Free energy of a spin-1 Heisenberg cluster of seven sites

Quantum spins a, b, c, d, e, f, g of size 1 have H = ΣJ S·S′ = 3 (a·b + a·e + b·c + b·g + c·d) + a·f + c·f + d·f + e·f + f·g. With ħ and Boltzmann's constant 1, bound F = −T ln Z at T = 5.

Bounds are rounded outwards (lower ones down, upper ones up), and the gaps between them come from the printed numbers.

There are 3⁷ = 2187 states. With X = S(S + 1) = 2, the means mₙ of Hⁿ over them are m₁ = 0, m₂ = ΣJ²XX′/3 = (5×9×2² + 5×2²)/3 = 200/3 and, with two triangles, aef and cdf, m₃ = (2/3)ΣΠ(JX) − ΣJ³XX′/6 = (2/3)(2×24) − 560/6 = −184/3. Exact integer traces give the next ones as 105488/9, −27760, 27341600/9, −107739016/9.

Adding angular momenta, 3 b·(a + g) ≥ −9, 3 a·e ≥ −6, f·(a + c + d + e + g) ≥ −6 and 3 c·(b + d) ≥ −9, so H ≥ −30. Parallel spins give the ceiling 20.

Z/2187 is the mean over the spectrum of φ(x) = exp(−(1/5)x), whose derivatives alternate in sign. A Gauss, Radau or Lobatto rule replaces the spectrum by a few weighted nodes with the same first K moments. It fixes none, one or both of those two ends as nodes, and the others are the roots of an orthogonal polynomial. By Hermite's remainder it overestimates Z if it has a node at −30, and otherwise underestimates it.
K = 2: Radau gives (2/29) φ(−30) + (27/29) φ(20/9) ≈ 27.82 + 0.60, so F ≥ −55.187.
   Radau gives (6/7) φ(−10/3) + (1/7) φ(20) ≈ 1.669 + 0.003, so F ≤ −41.021.
K = 3: Lobatto gives 0.030464 φ(−30) + 0.8742 φ(−227/200) + 0.09531 φ(20) ≈ 12.290 + 1.097 + 0.002, so F ≥ −51.424.
   Gauss, from the roots of 75x² + 69x − 5000, gives 0.4719 φ(−8.638) + 0.5281 φ(7.718) ≈ 2.655 + 0.113, so F ≤ −43.542.
K = 4: Radau, from the roots of 90645x² − 282120x − 5230748, gives 0.0095769 φ(−30) + 0.57607 φ(−6.198) + 0.41435 φ(9.310) ≈ 3.864 + 1.990 + 0.064, so F ≥ −47.342.
   Radau, from the roots of 19785x² + 140040x − 912874, gives 0.311921 φ(−11.1983) + 0.64665 φ(4.1202) + 0.04143 φ(20) ≈ 2.9290 + 0.2837 + 0.0008, so F ≤ −44.288.
K = 5: Lobatto, from the roots of x² + 3.3134x − 50.413, gives 0.004413 φ(−30) + 0.40627 φ(−8.9476) + 0.5582 φ(5.634) + 0.03113 φ(20) ≈ 1.780 + 2.432 + 0.181 + 0.001, so F ≥ −45.853.
   Gauss, from the roots of x³ + 1.7850x² − 174.17x − 57.668, gives 0.17329 φ(−13.963) + 0.6170 φ(−0.3302) + 0.2097 φ(12.51) ≈ 2.829 + 0.659 + 0.017, so F ≤ −44.722.
K = 6: Radau, from the roots of x³ − 3.4594x² − 157.85x + 244.96, gives 0.0018698 φ(−30) + 0.25160 φ(−11.75) + 0.59236 φ(1.523) + 0.15417 φ(13.69) ≈ 0.754 + 2.638 + 0.437 + 0.010, so F ≥ −45.178.
   Radau, from the roots of x³ + 10.73644x² − 110.8122x − 470.6838, gives 0.105204 φ(−15.8535) + 0.5172 φ(−3.461) + 0.3585 φ(8.578) + 0.01912 φ(20) ≈ 2.5064 + 1.0334 + 0.0645 + 0.0004, so F ≤ −44.862.

Twenty traces took 4 s. Gaps are relative to −T ln 2187 − F, which is 6.48 at the last row's midpoint, and K = 11 is skipped.
K | F ≥ | F ≤ | gap
6 | −45.178 | −44.862 | 4.9%
7 | −44.992 | −44.910 | 1.3%
8 | −44.944 | −44.924 | 0.31%
9 | −44.9318 | −44.9278 | 0.062%
10 | −44.92948 | −44.92870 | 0.012%
12 | −44.928892 | −44.928870 | 0.00034%
13 | −44.9288768 | −44.9288738 | 4.6×10⁻⁵%
For the lower bound at K = 6, the bond-by-bond floor −40 gives −45.571, and the floor −22.71 from a certified diagonalization gives −45.018.

The susceptibility has χT = tr M²e^(−H/T)/Z, with M = ΣSᶻ. The same rules bound that trace, on the spectrum weighted by M², and it is divided by the opposite bound on Z. The mean of M² over all states is ΣX/3 = 14/3, that of M²H is (2/9)ΣJXX′ = 160/9, and higher powers of H give 10232/27, 9824/3, 1999624/27, 7652240/9. With K = 12:
T | F ≥ | F ≤ | χT ≥ | χT ≤
20 | −155.489 | −155.488 | 3.861 | 3.862
10 | −80.264 | −80.263 | 3.215 | 3.216
5 | −44.929 | −44.928 | 2.305 | 2.306
5/2 | −30.34 | −30.31 | 1.37 | 1.40
5/4 | −26.47 | −25.16 | 0.25 | 3.72